Zero-point isotope shift between ²⁴Mg²⁰⁸Pb and ²⁶Mg²⁰⁸Pb

The ³Σ⁻ state of ²⁴Mg²⁰⁸Pb, not rotating and with electron spin ignored, is modelled in cm⁻¹ on the whole line by

H = −1.53643 d²/dx² + V, V = 6560y² + 400y³ − 300y⁴ − 300y⁵, y = 1 − e⁻ˣ < 1.

Here x = 1.4(r − 2.823) for a bond length r in Å, and the reduced mass 21.505 u gives the kinetic coefficient K = 1.53643. V was fitted to CCSD(T)/def2-TZVPP energies from 2.53 to 3.39 Å (rms error 1 cm⁻¹ about its unrounded minimum) and made to keep a single well outside that range; the rounded numbers define H.

For ²⁶Mg²⁰⁸Pb (reduced mass 23.0971 u) V is the same and K = 1.43052. With E(K) the lowest eigenvalue, bound Δ = E(1.53643) − E(1.43052), and the rms spread of r in ²⁴Mg²⁰⁸Pb. All claims are about this model, not about experiment.

Bounds, including derived ones and any figure marked "at least", are rounded outwards (lower ones down, upper ones up). Percentages of Δ come from the printed bounds, and ⟨V⟩ is the printed upper bound less the kinetic energy.

Sturm's theorem gives V ≥ 6166.5(y + 0.00092)² − 0.086, a Morse curve, so at each K used below

E(K) ≥ 1.00092√(6166.5K) − K/4 − 0.086.

This is 96.95 for ²⁴Mg²⁰⁸Pb and 93.56 for ²⁶Mg²⁰⁸Pb. The state exp(−px − be⁻ˣ) has kinetic energy Kp/2. For ²⁴Mg²⁰⁸Pb, p = 64.84 and b = 65.3 give 49.81106 and ⟨V⟩ ≈ 50.16755, so E ≤ 99.97861, with energy variance 0.4600. For ²⁶Mg²⁰⁸Pb, p = 67.15 and b = 67.6 give 48.02971 and ⟨V⟩ ≈ 48.45551, so E ≤ 96.48522, with energy variance 0.3920. From V ≥ 6180(y + 0.003)² − 1, the next levels are at least 288.7 and 278.7. Temple's inequality subtracts 0.4600/188.72 and 0.3920/182.21, leaving the lower bounds 99.97616 and 96.48306.

Subtracting gives 0.4 ≤ Δ ≤ 6.5 with the Morse bound. But H is linear in K, so E(K) is concave, and the slope Δ/0.10591 lies between those of chords reaching a distance h further out on either side, to fictitious masses. Errors in E are then multiplied by 0.10591/h, while curvature costs more as h grows. With h = 0.7, the Morse formula gives E(2.23643) ≥ 116.89 and E(0.73052) ≥ 66.91, so

(116.89 − 99.97861)/0.7 ≤ Δ/0.10591 ≤ (96.48522 − 66.91)/0.7, or 2.5 ≤ Δ ≤ 4.5.

The table repeats this with three grades of bound on E, each also calculated at the fictitious masses. The last multiplies the trial state by a sextic in y (4 ms per mass), which gives [99.9778627, 99.9778628] and [96.4845338, 96.4845339] for the two real ones.

Δ from | Morse | Temple | Temple, 7 functions
subtraction | [0.4, 6.5] | [3.4909, 3.4956] | [3.4933288, 3.4933290]
h = 0.7 | [2.5, 4.5] | [3.1, 4.2] | [3.1, 4.2]
h = 0.2 | [1.6, 5.2] | [3.32, 3.70] | [3.32, 3.70]
h = 0.06 | [−3, 9] | [3.39, 3.60] | [3.39, 3.60]
h = 0.01 | [−29, 35] | [3.40, 3.59] | [3.42, 3.57]
h = 0.003 | [−104, 107] | [3.34, 3.64] | [3.42, 3.56]

With the Morse bound, chords at h = 0.7 narrow the width from 175% of Δ to 57%. With Temple's, subtraction (0.13% of Δ) beats the best chords (5.4%, at h = 0.01). With 7 functions, subtraction (5.7×10⁻⁶% of Δ) beats the best chords (4.0%, at h = 0.003). The table's best ends give 3.4933288 ≤ Δ ≤ 3.4933290 cm⁻¹. The harmonic rule √6560·(√1.53643 − √1.43052) = 3.52199 is too high by at least 0.028; less the Morse term 0.10591/4 it is 3.49551, too high by at least 0.0021.

The slope dE/dK is ⟨−d²/dx²⟩. Chords to K = 1.53643 ± 0.002, with 11 functions, put it between 32.39 and 32.4113, so Heisenberg's inequality gives Var x ≥ 1/(4·32.4113). In the other direction, the sum rule Σₙ(Eₙ − E₀)|x₀ₙ|² = 1.53643 gives Var x ≤ 1.53643/(E₁ − E₀). From V ≥ 6200(y + 0.004)² − 2, E₂ ≥ 478, and Lehmann's method with 10 functions proves E₁ − E₀ ≥ 197.76. Dividing by the scale 1.4 Å⁻¹, the rms spread of r in ²⁴Mg²⁰⁸Pb lies in [6.273, 6.296] pm. A grid solution has 6.285 pm, with 0.69% of the sum rule beyond n = 1 (both uncertified). The harmonic value 6.2483 pm is too low by at least 0.024 pm.

Gaps and ratios use the printed bounds unless stated. Intermediate decimals and uncertified values are each rounded from full precision.